Boundary terms in a cluster bound for the extended Hubbard model on the chain at n = 4/5

Spin-½ electrons move on an infinite one-dimensional lattice. The bonds are j–(j+1). Each site has two bonds.

  H = Σ_bonds [−t T_ij + V n_i n_j] + Σ_sites U d_i,

with T_ij = Σ_σ (c†_iσ c_jσ + h.c.), n_i = n_i↑ + n_i↓ and d_i = n_i↑ n_i↓. Here t = 1, V = 1 and U = 12. There are n = 4/5 electrons per site, and e is the ground-state energy per site.

Take 6 consecutive sites, numbered 1 to 6. Which equalities between the means of equivalent operators raise its lower bound on e most, starting from equal weights?

Bounds are rounded outwards (lower ones down, upper ones up). Gaps and percentages come from the printed numbers.

Averaging a ground state over the lattice's symmetries keeps its energy and gives equivalent terms equal means. So if a cluster operator h has the same total coefficient, for each type of term, as one cell of H − μ Σ n_i, then e − 0.8μ = ⟨h⟩, which is at least the lowest level λ of h over all sectors of particle number and Sᶻ. Each bound has its own best μ, and a cluster's means refer to a mixture of the lowest states of h with the right density. The cluster has the bonds 12 23 34 45 56. Equal weights give
  h = −0.2(T_12 + T_23 + T_34 + T_45 + T_56) + 2(d_1 + d_2 + d_3 + d_4 + d_5 + d_6) + 0.2(n_1 n_2 + n_2 n_3 + n_3 n_4 + n_4 n_5 + n_5 n_6) − μ[(1/6)(n_1 + n_2 + n_3 + n_4 + n_5 + n_6)],
and e ≥ −0.0648 at μ ≈ 2.81. The largest sector has 400 states. Some of the means that should agree are (uncertified)
  T_12 0.750, T_23 0.813, T_34 0.843;
  n_1 n_2 0.675, n_2 n_3 0.450, n_3 n_4 0.386;
  n_1 0.935, n_2 0.768, n_3 0.697.

Upper bounds come from trial states. Uncorrelated sites, filled at random so as to minimize just the on-site terms, have energy 0.64. A Hartree–Fock state in a quadrupled cell (local spins up to 0.48, a net spin of 0.15 per site, densities that differ by up to 0.38 on equivalent sites) gives e ≤ 0.2213. Matrix-product states of bond dimension 16, 40 and 100 give e ≤ 0.0503, 0.0469 and 0.0463. A gap is the distance from a lower bound to 0.0463, relative to the energy 0.64 − 0.0463 = 0.5937 gained over the uncorrelated sites.

If operators F and G are equivalent in the lattice, a multiple of F − G may be added to h, and the best one forces ⟨F⟩ = ⟨G⟩. Below, operators are averaged over the permutations generated by (1 6)(2 5)(3 4). We write S_i for the spin at i, X_ij = Σ_σ (c†_iσ c_jσ + h.c.) n_i,−σ, Y_ij = Σ_σ (c†_iσ c_jσ + h.c.)(n_i,−σ − n_j,−σ)² and R_kij = c†_k↑ c†_k↓ (c_i↓ c_j↑ + c_j↓ c_i↑) + h.c. For the five types of operator whose means disagree most, among simple ones on up to three orbitals, imposing just the most violated relation gives
  n_1 n_2 − n_3 n_4, with mean 0.289: e ≥ −0.0491;
  n_1 T_34 − n_3 T_56, with mean 0.269: e ≥ −0.0550;
  S_3·S_4 − S_1·S_2, with mean 0.244: e ≥ −0.0533;
  n_1 − n_3, with mean 0.238: e ≥ −0.0257;
  n_1 T_23 − n_3 T_12, with mean 0.227: e ≥ −0.0561.
Each step below makes such trials and keeps the best, reoptimizing all coefficients.
step | F | G | ⟨F⟩, ⟨G⟩ before | both after | lower bound | its rise as a share of the starting gap
1 | n_1 | n_3 | 0.935, 0.697 | 0.835 | −0.0257 | 35%
2 | n_3 | n_2 | 0.835, 0.730 | 0.800 | −0.0177 | 7.2%
3 | S_3·S_4 | S_1·S_2 | −0.225, −0.337 | −0.297 | −0.0139 | 3.4%
4 | X_21 | X_12 | 0.261, 0.170 | 0.215 | −0.0088 | 4.6%
5 | S_2·S_3 | S_1·S_2 | −0.241, −0.301 | −0.274 | −0.0079 | 0.8%
6 | X_14 | X_25 | −0.001, −0.028 | −0.012 | −0.0067 | 1.1%
7 | Y_23 | Y_12 | 0.428, 0.397 | 0.413 | −0.0063 | 0.4%
8 | R_123 | R_312 | 0.065, 0.040 | 0.054 | −0.0048 | 1.4%
9 | n_3 T_46 | n_2 T_35 | 0.289, 0.255 | 0.268 | −0.0042 | 0.5%

At step 4 the largest mismatch, 0.092 between T_14 and T_25, would have gained 0.0008, against 0.0051 for the one kept. Steps 3, 4, 5, 6, 7, 8 and 9 bring in operators that h did not contain. Rounded to three decimals, the final certificate, at μ = 2.985, adds to h
  0.422(n_1 − n_3) + 0.237(n_3 − n_2) + 0.023(S_3·S_4 − S_1·S_2) + 0.128(X_21 − X_12) + 0.078(S_2·S_3 − S_1·S_2) + 0.084(X_14 − X_25) + 0.046(Y_23 − Y_12) + 0.126(R_123 − R_312) + 0.032(n_3 T_46 − n_2 T_35).
With 0, 1, 2, … electrons the lowest levels are about 0.00, −0.94, −1.73, −2.21, −2.392, −2.392, −2.31, −0.78, 0.90, 2.88, 5.06, 7.48, 10.03. The proved minimum gives e ≥ −2.3925 + 2.985 × 0.8 = −0.0045. A separate certificate, not shown, has less rounded coefficients, and its own minimum over all particle numbers gives −0.0042.

Optimizing the weights of H's terms imposes 8 relations and gives 0.0082. Whole families, with P_ij = c†_i↑ c†_i↓ c_j↓ c_j↑ + h.c. and S_ij = ½ c†_i σ c_j + h.c. (σ being the Pauli matrices), add to that:
family | more relations | lower bound | share of that gap closed
+ X_ij | 10 | 0.0149 | 18%
+ n_i d_j | 10 | 0.0135 | 14%
+ d_k S_i·S_j | 14 | 0.0115 | 8.7%
+ S_k·S_ij | 14 | 0.0109 | 7.1%
+ R_kij | 14 | 0.0103 | 5.5%
+ d_k T_ij | 14 | 0.0099 | 4.5%
+ n_k T_ij | 14 | 0.0094 | 3.1%
+ n_k S_i·S_j | 14 | 0.0088 | 1.6%
+ n_k n_i n_j | 4 | 0.0087 | 1.3%
+ T_ij | 2 | 0.0085 | 0.8%
+ S_i·S_j | 4 | 0.0084 | 0.5%
+ Y_ij | 4 | 0.0084 | 0.5%
+ d_i d_j | 4 | 0.0083 | 0.3%
+ the families on up to two orbitals together | 40 | 0.0157 | 20%
+ the families on up to three orbitals together | 128 | 0.0169 | 23%
The first eight families' largest mismatches at the optimized weights are X_12 0.232 against X_21 0.175; n_1 d_2 0.006 against n_2 d_1 0.001; d_1 S_2·S_3 −0.00007 against d_3 S_1·S_2 −0.002; S_2·S_14 −0.054 against S_3·S_14 −0.086; R_123 0.056 against R_312 0.040; d_3 T_12 0.011 against d_1 T_23 0.007; n_2 T_36 −0.139 against n_1 T_25 −0.173; n_1 S_2·S_3 −0.174 against n_3 S_1·S_2 −0.187.
The families P_ij and n_i n_j, with six relations in all, gain next to nothing alone and have no row. The last row took 16 s from a warm start, and the nine chosen relations reach 74% of its gain over their starting point.

The gap 0.0294 of the best bound splits among the terms of H by the difference of their uncertified means:
term | coefficient per site | mean in the bound | in the best trial state | part of the gap
d_i | 12 | 0.01673 | 0.01540 | −0.016
T_ij | −1 | 0.76478 | 0.72373 | 0.041
n_i n_j | 1 | 0.58091 | 0.58524 | 0.004

Result: 0.0169 ≤ e ≤ 0.0463, a gap of 5.0%. The lower bound comes from adding the families on up to three orbitals together, by a separate certificate that is not shown. The best mean-field energy found, 0.2213, is too high by 0.1750 to 0.2044.